An infinite saturated zigzag polymer of BH₂, with a cell of 5.4 bohr and model ions

The chain runs along x with period a = 5.4 bohr, and each cell holds B at (0, 0.9, 0), (1/2, −0.9, 0) and H at (0, 2.25, 1.8), (0, 2.25, −1.8), (1/2, −2.25, 1.8), (1/2, −2.25, −1.8), given as (x/a, y, z) with y and z in bohr. The atoms are clamped model ions, with Z = 3, r_c = 0.9 for B, and Z = 1, r_c = 0 for H (a bare nucleus). They repel as point charges, and attract an electron by −Z[erf(2r/r_c + 2) + erf(2r/r_c − 2)]/2r. Electrons, N = 10 per cell, move in all of three-dimensional space with kinetic energy p²/2 and repulsion 1/r (atomic units). Bound the ground-state energy per cell, e, in the limit of long periodic supercells.

Bounds are rounded outwards (lower ones down, upper ones up). Gaps and percentages come from the printed numbers.

From below. Replace the repulsion by erf(r/s)/r with s = 1.6, which is smaller and has a positive Fourier transform. Its energy then lies above its tangent at any reference charge (Onsager). Neutralize each ion by Gaussian clouds ∝ exp(−r²/w²), with the charges B 1.7 (w = 1.8) + 1.3 (w = 2.1); H 0.6 (w = 0.63) + 0.4 (w = 1.5). The electrons become independent, and a cloud of charge q adds q erf(r/√(w² + s²))/r to its ion's potential, which makes it short-ranged:

r | 0.5 | 1 | 2 | 3 | 4
B | 0.71 | −0.59 | −0.39 | −0.091 | −0.018
H | −1.4 | −0.45 | −0.069 | −0.0098 | −0.0011

The constants per cell are −N/(s√π) = −3.526 for the electrons' self-energy, −4.265 for the clouds', and 2.292 from the leftover repulsions Σqq′ erfc(d/√(w² + w′² + s²))/d between sites at distance d. They come from these pairs, at unrounded d:

pair | d | number per cell | energy
B–H | 2.250 | 4 | 1.288
B–B | 3.245 | 2 | 0.818
H–H | 3.600 | 2 | 0.013
B–H | 4.522 | 8 | 0.105
H–H | 5.248 | 4 | 0.001
others | – | – | 0.067

Neumann walls can only lower the levels, so cut space at a centred tube of cross-section 13 × 12. Outside it the potential exceeds −0.0023, so nothing there lies below the Fermi level, −0.147. Each screened ion's potential is negative from the walls on, so adding its mirror images lowers the potential inside and makes it periodic. Those bands are certified with 4521 cosine and plane waves, where a Schur complement for the others costs 0.26, and on 24 k-points, where concavity in k costs 0.0029. With both allowances they sum to at least −3.417, and the occupied ones, with all but the farthest waves' part of that complement, are:

band | parity | near k = 0 | sampled range | electrons | energy
1 | even in z | −0.605 | −0.605 to −0.479 | 2 | −1.115
2 | even in z | −0.408 | −0.462 to −0.402 | 2 | −0.832
3 | odd in z | −0.315 | −0.315 to −0.236 | 2 | −0.566
4 | odd in z | −0.212 | −0.225 to −0.206 | 2 | −0.422
5 | even in z | −0.145 | −0.205 to −0.143 | 1 | −0.193
6 | even in z | 0.039 | −0.191 to 0.039 | 1 | −0.167
The energies total −3.295. Concavity, the farthest waves and rounding take off another 0.122.

From above. Take Bloch orbitals that vanish on the walls (4046 waves, periodic parts frozen around each of 8 k-points). Confining the electric field to the tube can only raise its energy (Thomson), which bounds the electrostatics by an Ewald sum over mirror images, whose cores only repel. The freezing damps exchange at separation r by no more than a factor 1 − (r/23)², and what lies beyond is negative and dropped.

trial state | kinetic | ions and Hartree ≤ | exchange ≤ | e ≤ | time
unpolarized | 4.954 | −8.076 | −2.956 | −6.07 | 5 s

The lower bound depends on the clouds as follows, each with its own s. The sums list the three constants in the order above, and gaps are relative to the trial state's exchange energy.

clouds | s | constants + bands | e ≥ | gap to −6.07, over 2.956 | time
points (w = 0) | 2.2 | −2.564 − 5.642 + 1.029 − 2.783 | −9.96 | 132% | 47 s
B 3 (w = 1.9); H 1 (w = 0.94) | 1.6 | −3.526 − 4.332 + 2.171 − 3.229 | −8.92 | 96% | 44 s
B 1.7 (w = 1.8) + 1.3 (w = 2.1); H 0.6 (w = 0.63) + 0.4 (w = 1.5) | 1.6 | −3.526 − 4.265 + 2.292 − 3.417 | −8.92 | 96% | 44 s

At fixed clouds, s trades two losses, measured here in the best trial state: the dropped repulsion erfc(r/s)/r, mirror images included, and the energy of the density's fluctuations about its mean.

s | dropped repulsion | fluctuations | constants + bands | e ≥
0.72 | 0.260 | 5.12 | −7.836 − 5.081 + 1.549 − 0.900 | −12.27
1.1 | 0.578 | 2.65 | −5.129 − 4.730 + 1.804 − 1.623 | −9.68
1.6 | 1.16 | 1.36 | −3.526 − 4.265 + 2.292 − 3.417 | −8.92
2 | 1.75 | 0.887 | −2.821 − 3.916 + 2.798 − 5.161 | −9.10
2.4 | 2.43 | 0.615 | −2.351 − 3.597 + 3.393 − 7.075 | −9.63

The walls can also be moved in. The spreads are the electrons' uncertified rms y and z.

tube | potential outside ≥ | e ≥ (Neumann) | spread | e ≤ (Dirichlet) | spread
10 × 9 | −0.052 | −8.99 | 2.03, 1.70 | −5.97 | 1.94, 1.62
11 × 10 | −0.020 | −8.94 | 2.01, 1.68 | −6.04 | 1.96, 1.65
13 × 12 | −0.0023 | −8.92 | 1.98, 1.65 | −6.07 | 1.99, 1.68

So −8.92 ≤ e ≤ −6.07, a gap of 0.285 per electron. Per cell it is 96% of the trial exchange energy and 47% of the upper bound's size. Narrowing the tube to 10 × 9 costs 0.07 below and 0.10 above. At s = 1.6 the two losses make up 40.7% and 47.7% of the gap, and the band sum's allowances 9.2%, which leaves 2.4% for the rest.